The saturation field of a spin-(½, 1) Heisenberg strip with two sites, one triangle and two squares per cell

Each cell n ∈ ℤ has spins aₙ and bₙ of lengths ½ and 1 (ħ = 1), and

H = H₀ − h Sᶻ_total, with H₀ = Σₙ [1.5 (aₙ·aₙ₊₁ + aₙ·bₙ₊₁ + bₙ·aₙ₊₂) + aₙ·aₙ₊₂].

Bracket h_sat, the least h at which the polarized state is a ground state.

Upper bounds are rounded up.

The polarized state has ⟨H₀⟩ = 1.5 × 1/4 + 2 × 1.5 × 1/2 + 1/4 = 2.125 per cell. A magnon (one spin lowered by a step) of momentum k costs an eigenvalue of h + T, where the Hermitian matrix T has

T_aa = −5.5 + 1.5 cos k + cos 2k, T_bb = −1.5, T_ab = 0.75√2 (e^(ik) + e^(−2ik)).

With u = cos k, det(h + T) = h² + 2u²h + 1.5uh − 8h − 9u³ − 3u² + 4.5u + 7.5. This is h(h − 4.5) at k = 0 and (h − 6)(h − 1.5) at k = π. Over all k, the largest root in h occurs at k ≈ 0.645π. Below it a magnon lowers the energy, so h_sat ≥ h₁ ≈ 7.513376.

For each spin let ν = s − Sᶻ and β = S⁺/√(2s). Then, summing the quadratic form over sites, H = const + β†(h + T)β + V, with

V = Σₙ [1.5 [ν(aₙ)ν(aₙ₊₁) + ν(aₙ)ν(bₙ₊₁) + ν(bₙ)ν(aₙ₊₂)] + ν(aₙ)ν(aₙ₊₂) + (h − 1.5) ν(bₙ)(ν(bₙ) − 1)/2].

Every part is nonnegative at h₁, so h_sat = h₁ exactly.

For comparison, H is the sum of the translates of

K = (3/4) (a₁·a₂ + a₂·a₃) + (3/2) (a₁·b₂ + b₁·a₃) + a₁·a₃ − h[(1/3) (aᶻ₁ + aᶻ₂ + aᶻ₃) + (1/2) (bᶻ₁ + bᶻ₂)],

whose polarized state lies below all its states with 1, 2, 3 and 4 magnons beyond h ≈ 9.472, 7.214, 4.571 and 3.181 respectively (no larger number needs more than the highest of these), so h_sat ≤ 9.472. Adding to K the best terms that cancel between translates gives 7.51338.

With coupling g on aₙ·aₙ₊₂, the cluster a₁…a₄ confirms each h₁ as h_sat to 0.00001:

g | h₁ | reached at
−1 | 6 | k = π
0.25 | 6.5835 | k ≈ 0.722π
0.5 | 6.8572 | k ≈ 0.692π
1.5 | 8.2813 | k ≈ 0.610π
2 | 9.1244 | k ≈ 0.586π
3 | 3 + 3√7 ≈ 10.9373 | k ≈ 0.557π